Free energy of a spin-1/2 Heisenberg cluster of seven sites

Quantum spins a, b, c, d, e, f, g of size 1/2 have H = ΣJ S·S′ = a·b + a·e + b·c + c·d + d·g + e·f − (b·d + b·e + d·e). With ħ and Boltzmann's constant 1, bound F = −T ln Z at T = 1.

Bounds are rounded outwards (lower ones down, upper ones up), and the gaps between them come from the printed numbers.

There are 2⁷ = 128 states. With X = S(S + 1) = 3/4, the means mₙ of Hⁿ over them are m₁ = 0, m₂ = ΣJ²XX′/3 = (6×(3/4)² + 3×(3/4)²)/3 = 27/16 and, with three triangles, abe, bcd and bde, m₃ = (2/3)ΣΠ(JX) − ΣJ³XX′/6 = (2/3)(−3×27/64) − (27/16)/6 = −9/8. Exact integer traces give the next ones as 1773/256, −1545/128, 183783/4096, −3675/32.

Adding angular momenta, b·(a + c) ≥ −1, e·(a + f) ≥ −1, −d·(b + e) ≥ −1/2, −b·e ≥ −1/4 and d·(c + g) ≥ −1, so H ≥ −15/4. Likewise b·(a + c) ≤ 1/2, e·(a + f) ≤ 1/2, −(b·d + b·e + d·e) ≤ 3/4 and d·(c + g) ≤ 1/2, so H ≤ 9/4.

Z/128 is the mean over the spectrum of φ(x) = exp(−x), whose derivatives alternate in sign. A Gauss, Radau or Lobatto rule replaces the spectrum by a few weighted nodes with the same first K moments. It fixes none, one or both of those two ends as nodes, and the others are the roots of an orthogonal polynomial. By Hermite's remainder it overestimates Z if it has a node at −15/4, and otherwise underestimates it.
K = 2: Radau gives (3/28) φ(−15/4) + (25/28) φ(9/20) ≈ 4.556 + 0.569, so F ≥ −6.487.
   Radau gives (3/4) φ(−3/4) + (1/4) φ(9/4) ≈ 1.588 + 0.026, so F ≤ −5.330.
K = 3: Lobatto gives (39/680) φ(−15/4) + 0.7753 φ(−5/24) + (79/472) φ(9/4) ≈ 2.439 + 0.955 + 0.018, so F ≥ −6.080.
   Gauss, from the roots of 48x² + 32x − 81, gives 0.3757 φ((−4 − √259)/12) + 0.6243 φ((−4 + √259)/12) ≈ 2.005 + 0.228, so F ≤ −5.655.
K = 4: Radau, from the roots of 1264x² − 104x − 1707, gives (71/2743) φ(−15/4) + 0.46255 φ(−1.1217) + 0.5116 φ(1.204) ≈ 1.101 + 1.420 + 0.153, so F ≥ −5.836.
   Radau, from the roots of 208x² + 328x − 209, gives 0.2529 φ(−2.064) + 0.6573 φ(0.4869) + (71/791) φ(9/4) ≈ 1.992 + 0.404 + 0.009, so F ≤ −5.729.
K = 5: Lobatto, from the roots of 35664x² + 24312x − 42487, gives 0.017629 φ(−15/4) + 0.35267 φ(−1.4843) + 0.57154 φ(0.80261) + 0.058158 φ(9/4) ≈ 0.750 + 1.556 + 0.256 + 0.006, so F ≥ −5.796.
   Gauss, from the roots of x³ + 1.6690x² − 2.9915x − 1.6915, gives 0.12402 φ(−2.5755) + 0.4798 φ(−0.4753) + 0.3962 φ(1.382) ≈ 1.629 + 0.772 + 0.099, so F ≤ −5.768.
K = 6: Radau, from the roots of x³ + 0.78087x² − 2.9184x − 0.49205, gives 0.009563 φ(−15/4) + 0.18855 φ(−2.0738) + 0.4575 φ(−0.1630) + 0.3444 φ(1.456) ≈ 0.407 + 1.500 + 0.538 + 0.080, so F ≥ −5.779.
   Radau, from the roots of x³ + 2.427x² − 1.796x − 2.453, gives 0.09119 φ(−2.756) + 0.41895 φ(−0.7933) + 0.45975 φ(1.122) + 0.030114 φ(9/4) ≈ 1.435 + 0.926 + 0.150 + 0.003, so F ≤ −5.773.

Twenty traces took <0.01 s. Gaps are relative to −T ln 128 − F, which is 0.924 at the last row's midpoint.
K | F ≥ | F ≤ | gap
6 | −5.7784 | −5.7737 | 0.51%
7 | −5.77661 | −5.77575 | 0.093%
8 | −5.77607 | −5.77594 | 0.014%
9 | −5.776020 | −5.776001 | 0.0021%
10 | −5.7760080 | −5.7760060 | 0.00022%
11 | −5.77600716 | −5.77600691 | 2.7×10⁻⁵%
For the lower bound at K = 6, the bond-by-bond floor −21/4 gives −5.7831, and the floor −3.36 from a certified diagonalization gives −5.7773.

The susceptibility has χT = tr M²e^(−H/T)/Z, with M = ΣSᶻ. The same rules bound that trace, on the spectrum weighted by M², and it is divided by the opposite bound on Z. The mean of M² over all states is ΣX/3 = 7/4, that of M²H is (2/9)ΣJXX′ = 3/8, and higher powers of H give 137/64, 9/128, 6051/1024, −8957/2048. With K = 12:
T | F ≥ | F ≤ | χT ≥ | χT ≤
4 | −19.630 | −19.629 | 1.631 | 1.632
2 | −10.162 | −10.161 | 1.468 | 1.469
1 | −5.777 | −5.776 | 1.098 | 1.099
1/2 | −4.070 | −4.069 | 0.602 | 0.603
1/4 | −3.569 | −3.564 | 0.31 | 0.34